Bound states of a tree with two attractive vertices and one lead

The wires are CD of length 1; AB, BC, CF, DE of length 2. A half-infinite lead starts at F. A continuous ψ has the energy ∫ψ′² + Σαψ(vertex)², with α = −1/2 at B and F; α = 0 at A and C; α = 1 at D; α = 2 at E. Count the levels λ = −κ² below the continuum, and bound them.

Bounds on λ and κ are rounded outwards (lower ones down, upper ones up), and for the supersolution κ coth κℓ is rounded down and κ/sinh κℓ up. Percentages and factors come from the printed bounds, and are rounded up.

For given vertex values, named after the vertices, the least energy is approached with ψ linear on the wires and nearly constant on the leads:

A²/2 + B²/2 + 2C² + 5D²/2 + 5E²/2 − AB − BC − 2CD − CF − DE
= (1/2)(A − B)² + (5/2)(E − D/5)² + (12/5)(D − 5C/12)² + (19/12)(C − 6B/19 − 6F/19)² − (3/19)(B + F)².

With one negative square, there is exactly one negative level. Only five squares appear, so there is also a bounded solution at exactly zero energy.

Cutting every wire at its midpoint lowers all levels, and forcing ψ = 0 at a vertex's neighbours raises the lowest. Either way, each attractive vertex is left at the centre of a star, whose κ solves one equation.

vertex | cut star | pinned star
B | κ[2 tanh(κ)] = 1/2, κ ≤ 0.522 | unbound: Σ1/ℓ = 1 ≥ 1/2
F | κ[1 + tanh(κ)] = 1/2, κ ≤ 0.37 | unbound: Σ1/ℓ = 1/2 ≥ 1/2

So λ₁ ≥ −0.273. No pinned star binds, though the network does.

For given vertex values, the least energy plus κ²∫ψ² is a quadratic form. Its matrix Q has the diagonal α + κ×(leads) + Σκ coth κℓ and the off-diagonals −κ/sinh κℓ. At κ = 0.3, (κ coth κℓ, κ/sinh κℓ) is (1.029, 0.986) for ℓ = 1; (0.558, 0.472) for ℓ = 2. Rounded down and applied to (17, 20, 9, 4, 1, 12), Q gives

A: 0.558×17 − 0.472×20 = 0.046
B: 0.616×20 − 0.472×(17 + 9) = 0.048
C: 2.145×9 − 0.472×(20 + 12) − 0.986×4 = 0.257
D: 2.587×4 − 0.986×9 − 0.472×1 = 1.002
E: 2.558×1 − 0.472×4 = 0.67
F: 0.358×12 − 0.472×9 = 0.048

Such a positive vector with no negative row (a supersolution) makes Q positive semidefinite, so λ₁ ≥ −0.09. In general Q has one negative pivot for each level below −κ². Take the pivots from A to F.

At κ = 0.289 they are 0.554, 0.205, 1.04, 1.65, 2.42, 0.0016, and at 0.288 the negative one is F's −0.0048, so −0.08353 ≤ λ₁ ≤ −0.08294.

Against that upper bound, κ² of the deepest cut star overstates the binding energy by at most a factor of 3.3, and the supersolution, with κ set just above the numerical ground state's, overstates it by at most 8.6%.